A ±J spin glass on the kagome lattice, repeating every 18 sites

The infinite kagome lattice consists of the integer points (x, y) with x and y not both even, with metric R² = x² + xy + y². Spins σ = ±1 have H = −Σ J σσ′, with bonds on the pairs at R² = 1. The couplings have periods (6,0) and (0,4). A cell's sites are a (1,0), b (3,0), c (5,0), d (0,1), e (1,1), f (2,1), g (3,1), h (4,1), i (5,1), j (1,2), k (3,2), l (5,2), m (0,3), n (1,3), o (2,3), p (3,3), q (4,3), r (5,3). Two letters name a bond, which may cross into the next cell. Unless listed, J = 1.

Sample 1: J = −1 on ch, ej, hi.
Sample 2: J = −1 on ad, ae, ao, bf, bg, fj, jn, ko, mr.
Sample 3: J = −1 on ad, bq, de, dl, fg, gh, hk, jm, mr, no, op, pq.
Sample 4: J = −1 on ao, bg, bq, cr, di, ef, gh, jm, ko, lr, no, pq.

Bound each sample's ground-state energy per cell, E₀, over all configurations of the infinite lattice.

Per cell, E = −S + 2W, where S is the sum of the strengths |J|, and W is that sum over the broken (positive) terms. A loop with a negative product of J is frustrated: it must break a bond. If such loops are weighted so that those through each term add to at most its strength, their total weight is at most W. Those tried here repeat no letter, and loops must close in the infinite lattice.

Sample 1 has S = 36. Its shortest candidate has 3 terms (efj), and the best weights give W ≥ 1. Breaking ef in every cell would pay for it, but gives bghcrq no break. Allowing up to 6 terms (4 candidates) gives 3.
The certificate puts weight 1 on efj, bghcrq, hilqpk. So E₀ ≥ −36 + 2·3 = −30.
Setting σ = +1 on the whole cell breaks ch, ej, hi, so W = 3 and E₀ = −30. The shortest loops proved 33% of W. A ground state can break terms with spare strength only at zero density, and here these are ad, ae, an, ao, bf, bp, ci, cm, de, di, dl, fg, gk, jm, jn, ko, lr, mn, mr, no, op.

Sample 2 has S = 36. Its shortest candidates have 3 terms (ano, cmr, efj, jmn, kop), and the best weights give W ≥ 5.
The certificate puts weight 1 on ano, cmr, efj, jmn, kop. So E₀ ≥ −36 + 2·5 = −26.
Setting σ = +1 only on a, b, j, m, and reversing all spins with each step of (0,4), breaks ao, cr, ej, ko, mn, so W = 5 and E₀ = −26. Strength is spare on ad, ae, bf, bg, bp, bq, ch, ci, de, di, dl, fg, gh, gk, hi, hk, il, lq, lr, pq, qr.

Sample 3 has S = 36. Its shortest candidates have 3 terms (ano, bfg, cmr, dil, jmn, kop), and the best weights give W ≥ 6.
The certificate puts weight 1 on ano, bfg, cmr, dil, jmn, kop. So E₀ ≥ −36 + 2·6 = −24.
Setting σ = +1 only on b, d, g, k, m, o, p breaks ao, bf, cm, di, mn, op, so W = 6 and E₀ = −24. Strength is spare on ad, ae, bp, bq, ch, ci, de, ef, ej, fj, gh, gk, hi, hk, lq, lr, pq, qr.

Sample 4 has S = 36. Its shortest candidates have 3 terms (bfg, cmr, dil, efj, ghk, jmn, kop, lqr), and the best weights give W ≥ 8.
The certificate puts weight 1 on bfg, cmr, dil, efj, ghk, jmn, kop, lqr. So E₀ ≥ −36 + 2·8 = −20.
Setting σ = +1 only on g, m, o, q, r breaks cm, di, ef, fg, gk, lq, mn, op, so W = 8 and E₀ = −20. Strength is spare on ad, ae, an, ao, bp, bq, ch, ci, de, hi, no, pq.

All this took 0.3 s, with the cell's loops already listed.